Weighted clusters for the spin-1/2 ring-exchange model on the line graph of the CdSO₄ net, J = (1, 0.4, 0.4), K = 0.1

Spins 1/2 sit on the infinite line graph of the CdSO₄ net (a site on each of its bonds, with two sites joined if those bonds meet). Its 3D cell has four sites (A1, A2, B1, B2), and B1(−1,0,0) is B1 shifted by (−1,0,0) cells. Each cell's twelve bonds form three symmetry classes:
class 1, J₁ = 1: A1–B1, A1–B1(−1,0,0), A1–B2(0,0,−1), A1–B2(−1,0,−1), A2–B1, A2–B1(0,1,0), A2–B2, A2–B2(0,1,0) (making a connected net)
class 2, J₂ = 0.4: A1–A1(1,0,0), A2–A2(0,1,0) (making chains)
class 3, J₃ = 0.4: B1–B2, B1–B2(0,0,−1) (making chains)
H = Σ J Sᵢ·Sⱼ + K Σ R counts each bond once, with K = 0.1 and ħ = 1. Each cell has a term R on the rings A1–A1(1,0,0)–B1–B2(0,0,−1), A1–A1(1,0,0)–B2(0,0,−1)–B1, A2–A2(0,1,0)–B1(0,1,0)–B2(0,1,0) and A2–A2(0,1,0)–B2(0,1,0)–B1(0,1,0). It is the cyclic permutation of the four spins plus its inverse. Bound the ground-state energy per site, e.

Bounds are rounded outwards (lower ones down, upper ones up). Unless stated otherwise, gaps and percentages come from the printed numbers.

Let c₁, c₂, c₃ be the means of ⟨S·S⟩ over each class and r that of ⟨R⟩ over the rings. Then e = 2c₁ + 0.2 c₂ + 0.2 c₃ + 0.1 r. One bond has S·S = −3/4, 1/4 at total spin 0, 1, with levels −0.75, 0.25 in class 1; −0.3, 0.1 in classes 2 and 3. R lies between −2 and 2. Term by term, e ≥ −2 × 0.75 − 0.3 − 0.2 = −2.0000.

Any state bounds e from above. These repeat a unit along the given cell vectors, perhaps with commuting or disjoint gates on top, so that interval arithmetic can evaluate them on the infinite lattice.
optimized unit | repeated by | e ≤
four unentangled spins | (1,0,0) (0,1,0) (0,0,1) | −0.4 + 10⁻⁶
one 16-site cluster | (1,1,0) (1,−1,1) (1,−1,−1) | −0.5540
one 16-site cluster joined by three 4-site gates | (1,1,0) (1,−1,1) (1,−1,−1) | −0.6264

For Anderson's cluster bound, spread one cell's total couplings, 8 for c₁, 0.8 for c₂, 0.8 for c₃ and 0.4 for r, over the matching terms in a cluster, to make an operator W. Averaged over its symmetry copies, ⟨W⟩ = 4e in the ground state, so e ≥ λ/4 for its lowest eigenvalue λ. The weights can be tuned, and other terms added with weights that cancel over equivalent places, since neither changes that average. These are six of 50 clusters tried with tuned weights, each the best trade-off of bound and simplicity in its size range, except V, picked as a weaker contrast:
I, a tetrahedron with two of its twelve neighbours: A2, B1, B2, A2(0,−1,0), A1, A1(1,0,0)
II, a triangle with five of its ten neighbours: A2, B1, B2, A2(0,−1,0), B1(0,1,0), B2(0,1,0), B1(0,0,1), B2(0,0,−1)
III, a triangle with eight of its ten neighbours: A2, B1, B2, A2(0,−1,0), A2(0,1,0), B1(0,0,1), B2(0,0,−1), A1, A1(1,0,0), A1(0,0,1), A1(1,0,1)
IV, a triangle with its ten neighbours: A2, B1, B2, A2(0,−1,0), A2(0,1,0), B1(0,1,0), B2(0,1,0), B1(0,0,1), B2(0,0,−1), A1, A1(1,0,0), A1(0,0,1), A1(1,0,1)
V, B1 with its six neighbours and six further sites: B1, B2, B2(0,0,−1), B1(0,0,1), B1(0,0,−1), A1, A2, A1(1,0,0), A2(0,−1,0), A1(0,0,1), A2(0,0,−1), A1(1,0,1), A2(0,−1,−1)
VI, a tetrahedron with its twelve neighbours: A2, B1, B2, A2(0,−1,0), A2(0,1,0), A2(0,−2,0), B1(0,0,1), B2(0,0,−1), A1, A1(1,0,0), A1(0,0,1), A1(1,0,1), B1(0,1,0), B1(0,−1,0), B2(0,1,0), B2(0,−1,0)

The table has certified lower bounds on e, with the number of free weights in brackets. The gap is from a row's best bound to the best trial state's energy, relative to 0.6514, that state's depth below the infinite-temperature energy 0.025.
cluster | sites | bonds by class | equal weights | tuned weights | added pair terms | added four-site terms | gap | seconds
I | 6 | 6+2+1 | −0.8015 | −0.7201 (3) | none free | −0.7195 (5) | 14% | <0.1
II | 8 | 6+1+4 | −0.8534 | −0.7114 (4) | −0.7058 (5) | −0.7049 (16) | 12% | 0.2
III | 11 | 12+4+3 | −0.8249 | −0.6956 (7) | −0.6944 (10) | −0.6933 (81) | 10% | 5
IV | 13 | 16+4+4 | −0.8163 | −0.6884 (11) | −0.6855 (15) | not run | 9.1% | 2
V | 13 | 16+4+4 | −0.7686 | −0.7060 (6) | −0.7048 (11) | −0.7046 (120) | 12% | 5
VI | 16 | 20+5+5 | −0.8357 | −0.6844 (10) | −0.6843 (12) | not run | 8.9% | 12
On VI, tuned weights close 72% of the gap from −0.8357 and added pair terms 0.048%. The 11 sites of III beat the 13 of V by 0.0113.

Number the sites of IV from 1 to 13. Each row's terms share its weight evenly.
for | terms | equal weight | mean in a ground state of that W | tuned weight
c₁ | 1–2, 1–3 | 1 | −0.172 | 2.768
c₁ | 1–6, 1–7 | 1 | −0.457 | 1.406
c₁ | 2–4, 3–4 | 1 | −0.321 | 1.366
c₁ | 2–10, 2–11, 3–12, 3–13 | 2 | −0.406 | 2.497
c₁ | 5–6, 5–7 | 1 | −0.500 | −0.007
c₁ | 8–12, 8–13, 9–10, 9–11 | 2 | −0.499 | −0.03
c₂ | 1–4 | 0.2 | 0.090 | 0.728
c₂ | 1–5 | 0.2 | 0.231 | −0.326
c₂ | 10–11, 12–13 | 0.4 | 0.250 | 0.398
c₃ | 2–3 | 0.2 | 0.088 | 0.197
c₃ | 2–9, 3–8 | 0.4 | 0.211 | 0.187
c₃ | 6–7 | 0.2 | 0.250 | 0.416
r | 4–1–2–3, 4–1–3–2 | 0.1 | −0.488 | 0.155
r | 1–5–6–7, 1–5–7–6 | 0.1 | −0.951 | 0.022
r | 10–11–2–9, 10–11–9–2, 12–13–3–8, 12–13–8–3 | 0.2 | −0.888 | 0.223
Equal weights let c₁ be −0.500 on 5–6 but −0.172 on the equivalent 1–2. Tuning gives these two terms the weights −0.0035 and 1.4, and both means become −0.349 in a mixture of the tuned W's lowest states. For total Sᶻ = 1/2, 3/2, 5/2, 7/2, 9/2, W's lowest levels are −2.7533, −2.7531, −2.7531, −2.7345, −2.1176, and no other sector goes below the least of them. With these rounded weights, interval Cholesky factorization proves W ≥ −2.7533, so e ≥ −0.6884.

That optimum still tells apart operators that the lattice makes equivalent. Added terms equalize the sets (a), (b) and (c) in turn.
set | added terms | mean just before its turn | weight
(a) | S·S on 1–10, 1–11, 1–12, 1–13 | 0.175 | −0.292
(a) | S·S on 4–10, 4–11, 4–12, 4–13 | 0.203 | 0.292
(b) | S·S on 2–5, 3–5 | −0.151 | 0.243
(b) | S·S on 4–6, 4–7 | −0.166 | −0.243
(c) | S·S on 1–8, 1–9 | −0.142 | 0.075
(c) | S·S on 2–12, 2–13, 3–10, 3–11 | −0.145 | 0.047
(c) | S·S on 4–8, 4–9 | −0.166 | −0.122
The 15 earlier weights are now 2.824, 1.651, 1.199, 2.31, 0.032, −0.016, 0.124, 0.282, 0.394, 0.438, −0.027, 0.389, 0.125, 0.167, 0.108. With this rounding, W ≥ −2.7424, so e ≥ −0.6856, a gain of 0.0028. With unrounded weights, the three steps bring 78%, 10% and 11% of the gain (99% in all, owing to rounding). The table's −0.6855 comes from a separate certificate, with the weights tuned to seven decimals.

The best lower bound is the table's entry for VI with added pair terms, whose certificate isn't printed. So −0.6843 ≤ e ≤ −0.6264, which is 0.2264 to 0.2843 below the unentangled state's −0.4. Diagonalizing 20 sites with periods (2,−1,0) (1,2,0) (1,0,1) gives an uncertified −0.6634.
uncertified mean | optimum of cluster VI | best trial state | difference × coefficient in e
c₁ | −0.3458 | −0.3244 | 0.0428
c₂ | 0.1755 | 0.1881 | 0.0025
c₃ | 0.1755 | 0.1881 | 0.0025
r | −0.6293 | −0.5281 | 0.0101
The last column adds up to 0.0579, which is cluster VI's gap.

Retuning cluster IV, without added terms, at other values of K gives these bounds, beside its uncertified means:
K | e ≥ | c₁ | c₂ | c₃ | r
−0.5 | −0.5236 | −0.0001 | −0.32 | −0.32 | 0.79
−0.3 | −0.4728 | −0.34 | 0.22 | 0.22 | −0.42
−0.1 | −0.5706 | −0.35 | 0.21 | 0.20 | −0.55
0.3 | −0.8191 | −0.34 | 0.16 | 0.15 | −0.68
0.5 | −0.9589 | −0.33 | 0.13 | 0.13 | −0.72
0.9 | −1.2577 | −0.30 | 0.10 | 0.10 | −0.77
Used as a trial state at another K, the original ground state has energy e + (r)(K − 0.1), which can't be below that row's bound. Since e ≤ −0.6264, K = 0.9 gives r ≥ (−1.2577 + 0.6264)/0.8 ≥ −0.790 and K = −0.3 gives r ≤ (−0.4728 + 0.6264)/(−0.4) ≤ −0.384.